Completing the square for a cubic potential in two dimensions

(a) A particle in two dimensions has H = −∇² + V with V = r³/4 + r² + 2r (ħ²/2m = 1). E₀ is its lowest energy with angular momentum ℓ = 3. Bound E₀ from below by factorizing H, and from above by a trial state.
(b) As in (a), with V = r³/4 + 4r² + 2r.
(c) As in (a), with V = r³/4 + 9r² + 2r.

Bounds are rounded outwards (lower ones down, upper ones up). Gaps, and the percentages by which bounds miss, come from the rounded numbers as printed.

(a) Writing ψ = r³e^(3iθ)f(r) makes f a radial function in 8 dimensions, with ∇²f = f″ + 7f′/r and weight r⁷.

For real W(r), integrating ‖f′ + Wf‖² by parts gives H = A†A + U, with A = d/dr + W and U = V + div W − W², where div W = W′ + 7W/r (it is enough to treat f that vanish near r = 0). As A†A ≥ 0, E₀ ≥ inf U, and a number lies under U if the difference can be written with no negative term.

With W = ar, U = r³/4 + (1 − a²)r² + 2r + 8a, and inf U is largest near a = 1.55. For W = 31r/20,
  div W = 62/5 and W² = 961r²/400
  U = r³/4 − 561r²/400 + 2r + 62/5
  U − 62/5 = r³/4 − 561r²/400 + 2r = (1/4)r(r − 561/200)² + 5279r/160000 ≥ 0
so E₀ ≥ 62/5 = 12.4.

Upper bound. The mean energy of any trial state is at least E₀. The state f = e^(−a²r²/2) has ⟨rⁿ⁺²⟩/⟨rⁿ⟩ = (n + 8)/(2a²) and ⟨r⟩ = 35√π/(32a), and kinetic energy 4a². So ⟨H⟩ = 4a² + 315√π/(256a³) + 4/a² + 35√π/(16a), which has a minimum near a = 1.23, and a = 49/40 gives E₀ ≤ 2401/400 + 11250√π/16807 + 6400/2401 + 25√π/14 < 13.0196.

So 12.4000 ≤ E₀ ≤ 13.0196, a gap of 4.8% of the height above the bottom of the well. Numerically (uncertified) E₀ ≈ 13.01947. On the same scale the lower bound misses it by 4.8%, and the upper by 0.0010%. In the numerical state, ⟨A†A⟩ makes up 1% of E₀ − 62/5 and ⟨U − 62/5⟩ the other 99%.

(b) With W = ar, U = r³/4 + (4 − a²)r² + 2r + 8a, and inf U is largest near a = 2.33. For W = 58r/25,
  div W = 464/25 and W² = 3364r²/625
  U = r³/4 − 864r²/625 + 2r + 464/25
  U − 464/25 = r³/4 − 864r²/625 + 2r = (1/4)r(r − 14/5)² + 11r²/625 + r/25 ≥ 0
so E₀ ≥ 464/25 = 18.56.

Upper bound. The state f = e^(−a²r²/2) has ⟨rⁿ⁺²⟩/⟨rⁿ⟩ = (n + 8)/(2a²) and ⟨r⟩ = 35√π/(32a), and kinetic energy 4a². So ⟨H⟩ = 4a² + 315√π/(256a³) + 16/a² + 35√π/(16a), which has a minimum near a = 1.52, and a = 3/2 gives E₀ ≤ 9 + 35√π/96 + 64/9 + 35√π/24 = 145/9 + 175√π/96 < 19.3422.

So 18.5600 ≤ E₀ ≤ 19.3422, a gap of 4.0% of the height above the bottom of the well. Numerically (uncertified) E₀ ≈ 19.33826. On the same scale the lower bound misses it by 4.0%, and the upper by 0.020%. In the numerical state, ⟨A†A⟩ makes up under 1% of E₀ − 464/25 and ⟨U − 464/25⟩ the rest.

(c) With W = ar, U = r³/4 + (9 − a²)r² + 2r + 8a, and inf U is largest near a = 3.23. For W = 161r/50,
  div W = 644/25 and W² = 25921r²/2500
  U = r³/4 − 3421r²/2500 + 2r + 644/25
  U − 644/25 = r³/4 − 3421r²/2500 + 2r = (1/4)r(r − 11/4)² + 33r²/5000 + 7r/64 ≥ 0
so E₀ ≥ 644/25 = 25.76.

Upper bound. The state f = e^(−a²r²/2) has ⟨rⁿ⁺²⟩/⟨rⁿ⟩ = (n + 8)/(2a²) and ⟨r⟩ = 35√π/(32a), and kinetic energy 4a². So ⟨H⟩ = 4a² + 315√π/(256a³) + 36/a² + 35√π/(16a), which has a minimum near a = 1.79, and a = 9/5 gives E₀ ≤ 324/25 + 4375√π/20736 + 100/9 + 175√π/144 < 26.5991.

So 25.7600 ≤ E₀ ≤ 26.5991, a gap of 3.2% of the height above the bottom of the well. Numerically (uncertified) E₀ ≈ 26.59814. On the same scale the lower bound misses it by 3.2%, and the upper by 0.0036%. In the numerical state, ⟨A†A⟩ makes up under 1% of E₀ − 644/25 and ⟨U − 644/25⟩ the rest.